BHe⁶⁺ at a bond length of 0.25: a two-sided bound from Temple's inequality, and the terms that raise the lower bound

An electron moves around two fixed nuclei on the z axis: A, of charge 5, at z = −0.125, and B, of charge 2, at z = 0.125. The boron nucleus is A, not B. The electron's distances are a from A and b from B. E is the ground-state energy. In atomic units, without the constant Coulomb energy between A and B,
  H = −∇²/2 + V, with V = −5/a − 2/b.
The task is to bound E from both sides, without a basis set. Proved bounds are rounded outwards at each step, starting from unrounded values. The window and the final percentages come from the printed energies, and a number after “at most” is rounded up.

The configurations are |a − b| ≤ 0.25 ≤ a + b. Let c = (a² + b² − 0.0625)/(2ab), the cosine of the angle between the directions to A and B. The lowest state is unique and has no nodes, so it is a function of a and b. With Δ = ∇²,
  |∇a|² = 1, |∇b|² = 1, ∇a·∇b = c, Δa = 2/a, Δb = 2/b.

Let E₁ be the next level among states of this form, or the start of their continuum if there is none. On these states (H − E)(H − E₁) ≥ 0, as no level lies between. For a trial state with mean ⟨H⟩ < E₁ and variance σ² = ⟨H²⟩ − ⟨H⟩², that gives
  ⟨H⟩ − σ²/(E₁ − ⟨H⟩) ≤ E ≤ ⟨H⟩ (Temple's inequality).
E₁ may be replaced by a proved lower bound that is still above ⟨H⟩, but not by a variational estimate, which is too high. So first bound E₁ from below.

Give the nuclei shares κ₁ and κ₂ of the kinetic energy, with κ₁ + κ₂ = 1. The two parts are hydrogen-like, with levels −25/(2κ₁n²) and −2/(κ₂n²) for n ≥ 1. At the best split, these add up to −(5/n₁ + 2/n₂)²/2. By Weyl's inequality, n₁ = n₂ = 1 bounds the lowest level, and n₁ = 2, n₂ = 1 the second. This proves E₁ ≥ −10.125.

That argument ignores how much the two nuclei's lowest orbitals overlap. The Birman–Schwinger principle uses it. Let T = (k² − ∇²)/2. The eigenvalues of T⁻¹(1/a) are 1/(kn) for n ≥ 1, and the largest belongs to the Sturmian exp(−ka). So in the inner product ⟨f|T|g⟩,
  kT⁻¹(5/a + 2/b) ≤ 7/2 + (5Π₁ + 2Π₂)/2,
where Π₁ and Π₂ project on the two nuclei's Sturmians. Their overlap is O = (1 + w) exp(−w), with w = 0.25k, so the second largest eigenvalue of 5Π₁ + 2Π₂ is Λ = 3.5 − √(2.25 + 10O²). At most one level lies below −k²/2 if 7/2 + Λ/2 ≤ k. Iterate, working from unrounded values and rounding k up:
  k | O | Λ | 7/2 + Λ/2
  4.5 | 0.6899 | 0.8525 | 3.9262
  3.93 | 0.7422 | 0.7146 | 3.8573
  3.86 | 0.7486 | 0.6974 | 3.8487
  3.85 | 0.7496 | 0.6950 | 3.8475
The condition holds at k = 3.85, which proves E₁ ≥ −7.5.

The better of these is E₁ ≥ −7.5. Now take ψ = P exp(−S). For any function g,
  H(g exp(−S)) = (Wg + ∇S·∇g − Δg/2) exp(−S), with W = V + ΔS/2 − |∇S|²/2.
The variance is the mean square of Hψ/ψ − ⟨H⟩, the deviation of the local energy. Each round shows how much of it lies in a few regions, but chooses its term by scanning a fixed list of 12 terms for P and 3 for S, with S limited to three terms in all. A constant in a denominator is tried at two values, and the better is used. Terms are ranked by the lower bound that they give. The best term, one of the next four, the one with the lowest ⟨H⟩ and a few drawn at random are shortlisted and optimized more thoroughly, and the best of them is kept. A large variational calculation, which is no part of the proof, is done first to set the regions and the constants, to measure gains and to judge when to stop.
The tables below are only computed. Those of the shortlists use unrounded values, and leave out near-ties with the best. For each state that is kept, P is optimized again after S is rounded, and ⟨H⟩ and σ² are enclosed by quadrature with rigorous error bounds.

Start with S = 4.8a + 1.2b and P = 1. The local energy is
  W = −0.2/a − 0.8/b − 12.24 − 5.76c,
so its mean and variance follow from those of its terms, which are shown rounded:
  term | mean | covariances with the terms so far
  1/a | 5.4678 | 27.69
  1/b | 3.8711 | 1.25, 8.470
  c | 0.55647 | −0.920, −0.679, 0.1917
Then ⟨H⟩ ≈ −19.6357 and σ² ≤ 4.92. Temple's correction is at most 4.92/12.1 ≤ 0.407, which proves −20.043 ≤ E ≤ −19.635.

Round 1. Of four regions, which may overlap, those with the most variance are:
  region | probability | share of σ² | mean deviation there
  a < 0.1 | 9% | 22% | 0.1
  b < 0.1 | 3% | 52% | −5.5
  c < −0.2 | 8% | 34% | 2.5
With S = αa + βb, some shortlisted terms for P have these values of ∇S·∇g − Δg/2:
  g = 1/(0.5 + b)²: 2/(b(0.5 + b)³) − 2β/(0.5 + b)³ − 2αc/(0.5 + b)³ − 3/(0.5 + b)⁴
  g = b(a − b)²: −a²/b + 6a + 2b²/a − 9b − 2ac + 4bc + 2αab − 2αb² + βa² − 4βab + 3βb² + αa²c − 4αabc + 3αb²c + 2βabc − 2βb²c
With all the parameters optimized again for each shortlisted term:
  term | its coefficient | ⟨H⟩ | σ² | lower bound
  (a − b)² in S | −1.1 | −19.66149 | 0.296 | −19.6858
  1/(0.5 + b)² in P | 0.20 | −19.52191 | 3.75 | −19.834
  b(a − b)² in P | 3.5 | −19.65892 | 2.72 | −19.883
Keep (a − b)² in S. Rounded, S = 4.5a + 1.37b − 1.13(a − b)² and P = 1.
Then ⟨H⟩ ≈ −19.66161 and σ² ≤ 0.295. Temple's correction is at most 0.295/12.1 ≤ 0.0244, which proves −19.6861 ≤ E ≤ −19.6616.

Round 2. Of four regions, which may overlap, those with the most variance are:
  region | probability | share of σ² | mean deviation there
  a < 0.1 | 9% | 20% | −0.54
  a > 0.5 | 8% | 22% | 0.85
  c < −0.2 | 8% | 16% | 0.29
With S = αa + βb + γ(a − b)², some shortlisted terms for P have these values of ∇S·∇g − Δg/2:
  g = ab: −a/b − b/a − c + αb + βa + 2γa(a − b)(c − 1) + 2γb(1 − c)(a − b) + αac + βbc
  g = a: −1/a + α + 2γ(1 − c)(a − b) + βc
  g = 1/(1 + a + b): 1/(a(1 + a + b)²) + 1/(b(1 + a + b)²) − α(1 + c)/(1 + a + b)² − β(1 + c)/(1 + a + b)² − 2(1 + c)/(1 + a + b)³
With all the parameters optimized again for each shortlisted term:
  term | its coefficient | ⟨H⟩ | σ² | lower bound
  ab in P | −0.39 | −19.66717 | 0.156 | −19.6800
  a(a − b)² in P | 1.1 | −19.66242 | 0.200 | −19.6788
  a in P | 1.0 | −19.66829 | 0.134 | −19.6793
  1/(1 + a + b) in P | −0.28 | −19.66961 | 0.102 | −19.6780
Keep 1/(1 + a + b) in P. Rounded, S = 4.7a + 1.57b − 1.15(a − b)² and P = 1 − 0.28/(1 + a + b).
Then ⟨H⟩ ≈ −19.669623 and σ² ≤ 0.102. Temple's correction is at most 0.102/12.1 ≤ 0.00843, which proves −19.67806 ≤ E ≤ −19.66962.

Round 3. Of four regions, which may overlap, those with the most variance are:
  region | probability | share of σ² | mean deviation there
  a < 0.1 | 9% | 31% | −0.28
  b < 0.1 | 3% | 32% | 0.3
  c < −0.2 | 8% | 40% | 0.13
With S = αa + βb + γ(a − b)², some shortlisted terms for P have these values of ∇S·∇g − Δg/2:
  g = 1/(0.2 + b)²: 2/(b(0.2 + b)³) − 2β/(0.2 + b)³ + 4γ(1 − c)(a − b)/(0.2 + b)³ − 2αc/(0.2 + b)³ − 3/(0.2 + b)⁴
With all the parameters optimized again for each shortlisted term:
  term | its coefficient | ⟨H⟩ | σ² | lower bound
  (a − b)/(a + b) in P | 0.0041 | −19.669944 | 0.0941 | −19.67768
  b(a − b)² in P | −0.79 | −19.669859 | 0.0218 | −19.67165
  1/(0.2 + b)² in P | 0.00066 | −19.669885 | 0.0751 | −19.67605
Keep b(a − b)² in P, although (a − b)/(a + b) in P gives a lower ⟨H⟩. Rounded, S = 4.74a + 1.53b − 1.32(a − b)² and P = 1 − 0.3/(1 + a + b) − 0.78b(a − b)².
Then ⟨H⟩ ≈ −19.669813 and σ² ≤ 0.0228. Temple's correction is at most 0.0228/12.1 ≤ 0.00189, which proves −19.67171 ≤ E ≤ −19.66981.

Round 4. Of four regions, which may overlap, those with the most variance are:
  region | probability | share of σ² | mean deviation there
  a < 0.1 | 9% | 15% | −0.15
  a > 0.5 | 7% | 11% | −0.11
  c < −0.2 | 8% | 10% | −0.08
With S = αa + βb + γ(a − b)², some shortlisted terms for P have these values of ∇S·∇g − Δg/2:
  g = b²: −3 + 2βb + 4γb(a − b)(c − 1) + 2αbc
  g = 1/(0.5 + b)²: 2/(b(0.5 + b)³) − 2β/(0.5 + b)³ + 4γ(1 − c)(a − b)/(0.5 + b)³ − 2αc/(0.5 + b)³ − 3/(0.5 + b)⁴
With all the parameters optimized again for each shortlisted term:
  term | its coefficient | ⟨H⟩ | σ² | lower bound
  ab in P | 1.1 | −19.6700398 | 0.0116 | −19.670990
  b² in P | 0.10 | −19.6699145 | 0.0185 | −19.67143
  a(a − b)² in P | 0.49 | −19.6703735 | 8.65×10⁻⁴ | −19.670445
  1/(0.5 + b)² in P | 0.0013 | −19.6699040 | 0.0210 | −19.67163
Keep a(a − b)² in P. Rounded, S = 4.749a + 1.511b − 1.204(a − b)² and P = 1 − 0.277/(1 + a + b) − 0.5b(a − b)² + 0.49a(a − b)².
Then ⟨H⟩ ≈ −19.67037330 and σ² ≤ 8.81×10⁻⁴. Temple's correction is at most 8.81×10⁻⁴/12.1 ≤ 7.29×10⁻⁵, which proves −19.6704462 ≤ E ≤ −19.6703732.
The last table's best bound is within the search's tolerance of the large calculation's E, so stop here.

The window is 7.3×10⁻⁵ wide, at most 3.8×10⁻⁶ of the binding energy below the continuum at 0. The large variational calculation gives E ≈ −19.6704006 and E₁ ≤ −6.4 (computed). So 62% of the window lies below E, and a better bound on E₁ could cut Temple's correction by at most 9%.